Weighted clusters for the spin-1/2 Heisenberg model on the prismatic pentagonal lattice, J = (1, 1, 1)

Spins 1/2 sit on the infinite prismatic pentagonal lattice (the dual of the tiling 3³.4²). Its 2D cell has three sites (A, B1, B2), and B2(−1,0) is B2 shifted by (−1,0) cells. Each cell's five bonds form three symmetry classes:
class 1, J₁ = 1: B1–B2, B1–B2(−1,0) (making chains)
class 2, J₂ = 1: A–B1, A–B2(0,−1) (making three-site paths)
class 3, J₃ = 1: A–A(1,0) (making chains)
H = Σ J Sᵢ·Sⱼ counts each bond once, with ħ = 1. Bound the ground-state energy per site, e.

Bounds are rounded outwards (lower ones down, upper ones up). Unless stated otherwise, gaps and percentages come from the printed numbers.

Let c₁, c₂, c₃ be the means of ⟨S·S⟩ over each class. Then e = (2/3)c₁ + (2/3)c₂ + (1/3)c₃. Adding angular momenta shows 2c₁ + c₂ ≥ −5/4 on a three-arm star (B1, A, B2, B2(−1,0)) and 2c₂ + 2c₃ ≥ −3/2 on a four-arm star (A, B1, A(1,0), A(−1,0), B2(0,−1)). Multiplying by 1/3 and 1/6 and summing gives e ≥ −0.6667.

Any state bounds e from above. These repeat a unit along the given cell vectors, perhaps with commuting or disjoint gates on top, so that interval arithmetic can evaluate them on the infinite lattice.
optimized unit | repeated by | e ≤
twelve unentangled spins | (2,0) (0,2) | −0.3190
twelve spins with 20 commuting gates exp(−iθSᶻSᶻ), one a bond, in local axes | (2,0) (0,2) | −0.4588
one 12-site cluster | (2,0) (0,2) | −0.4541
one 14-site and one 10-site cluster joined by five 4-site and one 3-site gate | (4,0) (2,−2) | −0.4825

For Anderson's cluster bound, spread one cell's total couplings, 2 for c₁, 2 for c₂ and 1 for c₃, over the matching terms in a cluster, to make an operator W. Averaged over its symmetry copies, ⟨W⟩ = 3e in the ground state, so e ≥ λ/3 for its lowest eigenvalue λ. The weights can be tuned, and other terms added with weights that cancel over equivalent places, since neither changes that average. These are six of 46 clusters tried with tuned weights, each the best trade-off of bound and simplicity in its size range, except V, picked as a weaker contrast:
I, B1 with two of its three neighbours and four further sites: B1, B2, B2(−1,0), A(0,1), A(−1,1), B1(1,0), B1(−1,0)
II, B1 with its three neighbours and five further sites: B1, A, B2(0,−1), B2, B2(−1,0), A(0,1), A(−1,1), A(1,0), A(−1,0)
III, B1 with its three neighbours and seven further sites: B1, A, B2(0,−1), B2, B2(−1,0), B1(1,0), B1(−1,0), A(1,0), A(−1,0), A(0,1), A(−1,1)
IV, B1 with its three neighbours and nine further sites: B1, A, B2(0,−1), B2, B2(−1,0), B1(1,0), B1(−1,0), A(1,0), A(−1,0), A(0,1), A(−1,1), B2(1,0), B2(−2,0)
V, A with its four neighbours and eight further sites: A, B1, B2(0,−1), A(1,0), A(−1,0), B2, B1(0,−1), B2(−1,0), B1(1,−1), B1(1,0), B1(−1,0), B2(1,−1), B2(−1,−1)
VI, a class-3 bond with its six neighbours and eight further sites: A, A(1,0), A(−1,0), A(2,0), B1, B1(1,0), B2(0,−1), B2(1,−1), B2, B1(1,−1), A(−2,0), A(3,0), B1(0,−1), B2(1,0), B2(−1,0), B1(2,−1)

The table has certified lower bounds on e, with the number of free weights in brackets. The gap is from a row's best bound to the best trial state's energy, relative to that energy's magnitude, 0.4825.
cluster | sites | bonds by class | equal weights | tuned weights | added pair terms | added four-site terms | gap | seconds
I | 7 | 4+2+1 | −0.6581 | −0.6200 (1) | −0.6010 (3) | −0.6010 (4) | 25% | <0.1
II | 9 | 2+4+3 | −0.6303 | −0.6075 (3) | −0.5582 (8) | −0.5519 (29) | 14% | 0.3
III | 11 | 4+6+3 | −0.6186 | −0.5577 (5) | −0.5446 (14) | −0.5381 (113) | 12% | 6
IV | 13 | 6+6+3 | −0.5936 | −0.5549 (6) | −0.5382 (22) | not run | 12% | 2
V | 13 | 8+6+2 | −0.5911 | −0.5658 (2) | −0.5496 (7) | not run | 14% | 0.6
VI | 16 | 8+4+5 | −0.6439 | −0.5667 (3) | −0.5335 (15) | not run | 11% | 22
On VI, tuned weights close 48% of the gap from −0.6439 and added pair terms 21%. The 11 sites of III beat the 13 of V by 0.0115.

Number the sites of IV from 1 to 13. Each row's terms share its weight evenly.
for | terms | equal weight | mean in a ground state of that W | tuned weight
c₁ | 1–4, 1–5 | 2/3 | −0.438 | 1.15
c₁ | 4–6, 5–7 | 2/3 | −0.293 | 0.72
c₁ | 6–12, 7–13 | 2/3 | −0.511 | 0.13
c₂ | 1–2 | 1/3 | −0.075 | 0.74
c₂ | 2–3 | 1/3 | −0.495 | 0.28
c₂ | 4–10, 5–11 | 2/3 | −0.114 | 0.55
c₂ | 6–8, 7–9 | 2/3 | −0.345 | 0.43
c₃ | 2–8, 2–9 | 2/3 | −0.335 | 0.85
c₃ | 10–11 | 1/3 | −0.699 | 0.15
Equal weights let c₂ be −0.495 on 2–3 but −0.075 on the equivalent 1–2. Tuning gives these two terms the weights 0.28 and 0.74, and both means become −0.324 in a mixture of the tuned W's lowest states. For total Sᶻ = 1/2, 3/2, 5/2, 7/2, 9/2, W's lowest levels are −1.6652, −1.6652, −1.6079, −1.4976, −0.8954, and no other sector goes below the least of them. With these rounded weights, interval Cholesky factorization proves W ≥ −1.6652, so e ≥ −0.5551. The table's −0.5549 comes from a separate certificate, with the weights tuned to seven decimals.

That optimum still tells apart operators that the lattice makes equivalent. Added terms equalize the sets (a), (b) and (c) in turn, each the best of up to four tried, using ten of the 16 further free weights.
set | added terms | mean just before its turn | weight
(a) | S·S on 1–8, 1–9 | 0.086 | 0.104
(a) | S·S on 2–6, 2–7 | 0.053 | 0.003
(a) | S·S on 3–8, 3–9 | 0.203 | 0.225
(a) | S·S on 4–11, 5–10 | 0.028 | −0.265
(a) | S·S on 10–12, 11–13 | −0.092 | −0.067
(b) | S·S on 1–10, 1–11 | 0.065 | −0.178
(b) | S·S on 2–4, 2–5 | 0.083 | 0.173
(b) | S·S on 4–8, 5–9 | 0.044 | −0.19
(b) | S·S on 6–10, 7–11 | 0.084 | 0.114
(b) | S·S on 8–12, 9–13 | 0.121 | 0.081
(c) | S·S on 2–12, 2–13 | 0.023 | 0.038
(c) | S·S on 4–9, 5–8 | 0.011 | −0.001
(c) | S·S on 6–11, 7–10 | −0.017 | −0.037
The nine earlier weights are now 1.154, 0.618, 0.228, 0.838, 0.398, 0.469, 0.295, 0.942, 0.058. With this rounding, W ≥ −1.6162, so e ≥ −0.5388, a gain of 0.0163. With unrounded weights, the three steps bring 85%, 14% and 1% of the gain. The table's −0.5382 comes from a separate certificate, with all 22 free weights tuned to seven decimals.

The best lower bound is the table's entry for VI with added pair terms, whose certificate isn't printed. So −0.5335 ≤ e ≤ −0.4825, which is 0.1635 to 0.2145 below the unentangled state's −0.3190. Diagonalizing 18 sites with periods (2,1) (2,−2) gives an uncertified −0.5143.
uncertified mean | optimum of cluster VI | best trial state | difference × coefficient in e
c₁ | −0.3778 | −0.3508 | 0.0180
c₂ | −0.2656 | −0.2289 | 0.0245
c₃ | −0.3134 | −0.2884 | 0.0083
The last column adds up to 0.0508, which differs from cluster VI's gap of 0.0510 owing to rounding.

Retuning cluster IV, without added terms, at other values of J₂ gives these bounds, beside its uncertified means:
J₂ | e ≥ | c₁ | c₂ | c₃
0.25 | −0.4769 | −0.45 | −0.06 | −0.49
0.5 | −0.4917 | −0.44 | −0.11 | −0.48
0.75 | −0.5155 | −0.41 | −0.18 | −0.45
1.25 | −0.6205 | −0.29 | −0.44 | −0.19
1.5 | −0.6958 | −0.28 | −0.46 | −0.14
2 | −0.8535 | −0.27 | −0.48 | −0.10
Used as a trial state at another J₂, the original ground state has energy e + ((2/3)c₂)(J₂ − 1), which can't be below that row's bound. Since e ≤ −0.4825, J₂ = 2 gives c₂ ≥ (−0.8535 + 0.4825)/(2/3) ≥ −0.557 and J₂ = 0.25 gives c₂ ≤ (−0.4769 + 0.4825)/(−0.5) ≤ −0.011.